A wire network of eight cells at flux 1/12 per square

1 2 · ·
2 2 3 4
2 5 6 ·
7 8 8 ·

Equal digits mark the unit squares of one cell, and thin wires follow the cells' outlines. With f = 1/12 flux quanta per square, bound the lowest eigenvalue λ of (−i d/ds − a)², where a is the vector potential along a wire and junctions are Kirchhoff. In a superconductor, λ sets the Little–Parks shift of Tc.

Bounds are rounded outwards (lower ones down, upper ones up). Percentages come from the printed bounds.

From the picture's lower left corner, the junctions are at A(1, 4), B(0, 3), C(2, 3), D(3, 3), E(2, 2), F(3, 2), G(0, 1), H(1, 1), I(2, 1), J(3, 1), K(1, 0). A ring of length P whose flux is δ from an integer costs at least (2πδ/P)². Share out each wire's kinetic energy among rings:

cells enclosed | wires | P | flux | level | share | share×level ≥
1 | AB AB′ | 4 | 1/12 | π²/576 | 1/2 | 0.0085
4 | DF DF′ | 4 | 1/12 | π²/576 | 1/2 | 0.0085
6 | EF EI FJ IJ | 4 | 1/12 | π²/576 | 1/4 | 0.0042
8 | HI HK IJ JK | 6 | 1/6 | π²/324 | 1/4 | 0.0076
1, 2, 3 | AB′ AC BG CD DF EF EH GH | 12 | 1/2 | π²/144 | 1/4 | 0.0171
2, 3, 7 | AB AC BG CD DF EF EH GK HK | 14 | 1/2 | π²/196 | 1/4 | 0.0125
2, 5, 6 | AB AC BG CE EF FJ GH HI IJ | 12 | 1/2 | π²/144 | 1/4 | 0.0171
5, 7, 8 | EH EI GH GK IJ JK | 10 | 1/3 | π²/225 | 1/4 | 0.0109
1, 2, 5, 7 | AB′ AC BG CE EI GK HI HK | 12 | 7/12 | 25π²/5184 | 1/4 | 0.0118
3, 4, 5, 6, 8 | CD CE DF′ EH FJ HK JK | 12 | 1/2 | π²/144 | 1/4 | 0.0171
3, 4, 6, 7, 8 | CD CE DF′ EI FJ GH GK HI JK | 14 | 1/2 | π²/196 | 1/4 | 0.0125

No wire's shares may exceed 1 in all, and each wire collects share×level from every ring through it. The phase θ is for later.

wire | cells beside it | ℓ | θ = 2πf∫x dy | share used | cost per probability
AB | 1, 2 | 2 | −π/6 | 1 | 0.0085 + 0.0125 + 0.0171 = 0.0381
AB′ | 1 | 2 | 0 | 1 | 0.0085 + 0.0171 + 0.0118 = 0.0374
AC | 2 | 2 | −π/3 | 1 | 0.0171 + 0.0125 + 0.0171 + 0.0118 = 0.0585
BG | 2 | 2 | 0 | 1 | 0.0171 + 0.0125 + 0.0171 + 0.0118 = 0.0585
CD | 3 | 1 | 0 | 1 | 0.0171 + 0.0125 + 0.0171 + 0.0125 = 0.0592
CE | 2, 3 | 1 | −π/3 | 1 | 0.0171 + 0.0118 + 0.0171 + 0.0125 = 0.0585
DF | 3, 4 | 1 | −π/2 | 1 | 0.0085 + 0.0171 + 0.0125 = 0.0381
DF′ | 4 | 3 | −2π/3 | 1 | 0.0085 + 0.0171 + 0.0125 = 0.0381
EF | 3, 6 | 1 | 0 | 1 | 0.0042 + 0.0171 + 0.0125 + 0.0171 = 0.0509
EH | 2, 5 | 2 | −π/6 | 1 | 0.0171 + 0.0125 + 0.0109 + 0.0171 = 0.0576
EI | 5, 6 | 1 | −π/3 | 1 | 0.0042 + 0.0109 + 0.0118 + 0.0125 = 0.0394
FJ | 6 | 1 | −π/2 | 1 | 0.0042 + 0.0171 + 0.0171 + 0.0125 = 0.0509
GH | 2, 7 | 1 | 0 | 1 | 0.0171 + 0.0171 + 0.0109 + 0.0125 = 0.0576
GK | 7 | 2 | 0 | 1 | 0.0125 + 0.0109 + 0.0118 + 0.0125 = 0.0477
HI | 5, 8 | 1 | 0 | 1 | 0.0076 + 0.0171 + 0.0118 + 0.0125 = 0.0490
HK | 7, 8 | 1 | −π/6 | 1 | 0.0076 + 0.0125 + 0.0118 + 0.0171 = 0.0490
IJ | 6, 8 | 1 | 0 | 1 | 0.0042 + 0.0076 + 0.0171 + 0.0109 = 0.0398
JK | 8 | 3 | −π/2 | 1 | 0.0076 + 0.0109 + 0.0171 + 0.0125 = 0.0481

The cheapest wire bounds the whole, so λ ≥ 0.0374, set by AB′. From above, London's trial state has constant modulus. If its phase winds (0, 1, 0, 0, 0, 0, 0, 0) times around the cells, its loop currents 2πj obey Kirchhoff's equations, with lengths as resistances and winding − flux as the source:

4j₁ − 2j₂ = −1/12
−2j₁ + 10j₂ − j₃ − 2j₅ − j₇ = 1 − 1/3
−j₂ + 4j₃ − j₄ − j₆ = −1/12
−j₃ + 4j₄ = −1/12
−2j₂ + 4j₅ − j₆ − j₈ = −1/12
−j₃ − j₅ + 4j₆ − j₈ = −1/12
−j₂ + 4j₇ − j₈ = −1/12
−j₅ − j₆ − j₇ + 6j₈ = −1/6

Thus j ≈ (0.011095, 0.063856, −0.020706, −0.026010, −0.007654, −0.037338, −0.014284, −0.037657), and Σj×(right side) ≈ 0.056755. Times 4π², over the total length 28, this gives λ ≤ 0.08003. The windings (0, 0, 0, 0, 0, 0, 0, 0) give the next-lowest value, 0.09836.

Solving on each wire gives an exact count. The levels below k² number Σ⌊kℓ/π⌋ plus the negative pivots of the Hermitian matrix with diagonal Σ cot kℓ and off-diagonals −Σexp(iθ)/sin kℓ.

Here every kℓ is below π, so only the pivots count.

k | pivots, A to K | count
0.2729 | 4.94, 2.14, 7.05, 6.13, 9.79, 5.07, 4.53, 9.20, 6.57, 1.55, 0.0038 | 0
0.273 | 4.94, 2.13, 7.05, 6.13, 9.79, 5.06, 4.52, 9.20, 6.57, 1.55, −0.0018 | 1

The count gives 0.074474 ≤ λ ≤ 0.074529. The rings reach 50% of that upper bound, and London's exceeds it by 7.4%.

The three methods at this and other fields:

flux f | rings' bound, best shares | λ | London's bound | windings
1/16 | 0.0293 | 0.0521 to 0.0522 | 0.0554 | (0, 0, 0, 0, 0, 0, 0, 0)
1/12 | 0.0402 | 0.074474 to 0.074529 | 0.0801 | (0, 1, 0, 0, 0, 0, 0, 0)
1/8 | 0.0452 | 0.0835 to 0.0836 | 0.0946 | (0, 1, 0, 0, 0, 0, 0, 0)
3/16 | 0.0590 | 0.115 to 0.116 | 0.157 | (0, 1, 0, 0, 0, 0, 0, 1)
1/4 | 0.0803 | 0.177 to 0.178 | 0.242 | (0, 1, 0, 0, 0, 0, 0, 1)
3/8 | 0.0821 | 0.248 to 0.249 | 0.351 | (0, 2, 1, 0, 0, 0, 0, 1)
1/2 | 0.0920 | 0.309 to 0.310 | 0.441 | (0, 2, 1, 0, 1, 0, 0, 1)